Sums of squares for the XZ chain in a field

Each site n ∈ ℤ has a spin ½, with Pauli matrices Xₙ, Yₙ, Zₙ, and

H = Σₙ [−XₙXₙ₊₁ − ZₙZₙ₊₁ − 2 Zₙ].

Bound the ground-state energy per site, e, by writing H as a constant plus squares.

Bounds are rounded outwards (lower ones down, upper ones up), but values after ≈ are rounded to the nearest. Gaps come from the printed numbers.

Term by term, e ≥ −4. Anticommuting terms do better: (−X₁X₂ − 2Z₁)² = 5, which leaves −Z₁Z₂, so e ≥ −√5 − 1 ≥ −3.237.

A square A†A has a nonnegative mean, and a Pauli string's lies in [−1, 1]. Write ≃ for equality once summed over translates.
A = 11 − 8Z₂ − 3Z₁Z₂ − 3X₂X₃ has A†A = 203 + 48Z₁ − 176Z₂ − 66Z₁Z₂ − 66X₂X₃ ≃ 203 − 128Z₁ − 66X₁X₂ − 66Z₁Z₂.
The summand of H is then ≃ (1/66) A†A − 203/66 − (2/33) Z₁, so e ≥ −203/66 − 2/33 = −69/22 ≈ −3.1364.

A better choice:
B = 8 − 12Z₂ + Y₁Y₂ − 2X₂X₃ + 4Z₂Z₃ + Z₂X₃X₄ has B†B = 230 − 192Z₂ − 96Z₃ + 16Y₁Y₂ − 32X₂X₃ + 16Y₂Y₃ + 64Z₂Z₃ − 24X₃X₄ + 16Z₂X₃X₄ ≃ 230 − 288Z₁ − 56X₁X₂ + 32Y₁Y₂ + 64Z₁Z₂ + 16Z₁X₂X₃.
C = 8 − 2Z₂ − 3X₁X₂ − Y₁Y₂ − 6Z₂Z₃ + 2iY₃X₄ + Z₂X₃X₄ has C†C = 119 − 32Z₂ + 24Z₃ − 48X₁X₂ − 16Y₁Y₂ − 6Z₁Z₂ − 100Z₂Z₃ − 4X₃X₄ − 8Z₂X₃X₄ ≃ 119 − 8Z₁ − 52X₁X₂ − 16Y₁Y₂ − 106Z₁Z₂ − 8Z₁X₂X₃.
The summand of H is then ≃ 0.00625 B†B + 0.0125 C†C − 2.925 − 0.1 Z₁ − 0.075 Z₁Z₂, so e ≥ −2.925 − 0.1 − 0.075 = −3.1.

Matrix-product states of bond dimension χ give e ≤ −3.083528 (χ = 2) and −3.083571 (χ = 4 to 32). From its unrounded means, the best has ⟨B†B⟩ = 0.31 and ⟨C†C⟩ = 0.77. With their weights these contribute 0.0019 + 0.0096 = 0.0115 to its excess of about 0.0164 over −3.1, and the leftover strings the rest. The best product state found has −3.000000, which puts the correlation energy at about 0.083571. Gaps to −3.083571 below are fractions of that.

A semidefinite program finds the best squares built from all strings, of limited length, in a window of sites, with leftover terms of H bounded by their size:

most factors | most sites spanned | window | strings | e ≥ | gap | time
1 | 1 | 4 | 13 | −3.141 | 69% | 0.02 s
1 | 1 | 12 | 37 | −3.132 | 58% | 0.03 s
2 | 2 | 4 | 40 | −3.0862 | 3.1% | 0.03 s
2 | 2 | 10 | 112 | −3.083586 | 0.018% | 0.1 s
2 | 3 | 6 | 100 | −3.08369 | 0.14% | 0.1 s
3 | 3 | 4 | 112 | −3.0862 | 3.1% | 0.09 s
3 | 3 | 6 | 208 | −3.08369 | 0.14% | 0.6 s
2 | 3 | 10 | 184 | −3.083574 | 0.0036% | 0.6 s

So −3.083574 ≤ e ≤ −3.083571. The lower bound comes from the row (2, 3, 10), by a separate certificate that is not printed. The row (2, 3, 10) falls from −3.083574 to −3.083593 when the squares may not use Xₙ anywhere and −3.083591 without Yₙ. Dropping XₙZₙ₊₁, ZₙXₙ₊₁, YₙZₙ₊₁, ZₙYₙ₊₁, XₙXₙ₊₁ or YₙXₙ₊₁ alone costs at most 0.000003. Other strings, which it uses no more than these, were not tested.

uncertified mean | best row's optimum | trial state
XₙXₙ₊₁ | 0.168 | 0.168
ZₙZₙ₊₁ | 0.972 | 0.972
Zₙ | 0.972 | 0.972
YₙYₙ₊₁ | −0.161 | −0.161
ZₙXₙ₊₁Xₙ₊₂ | 0.161 | 0.161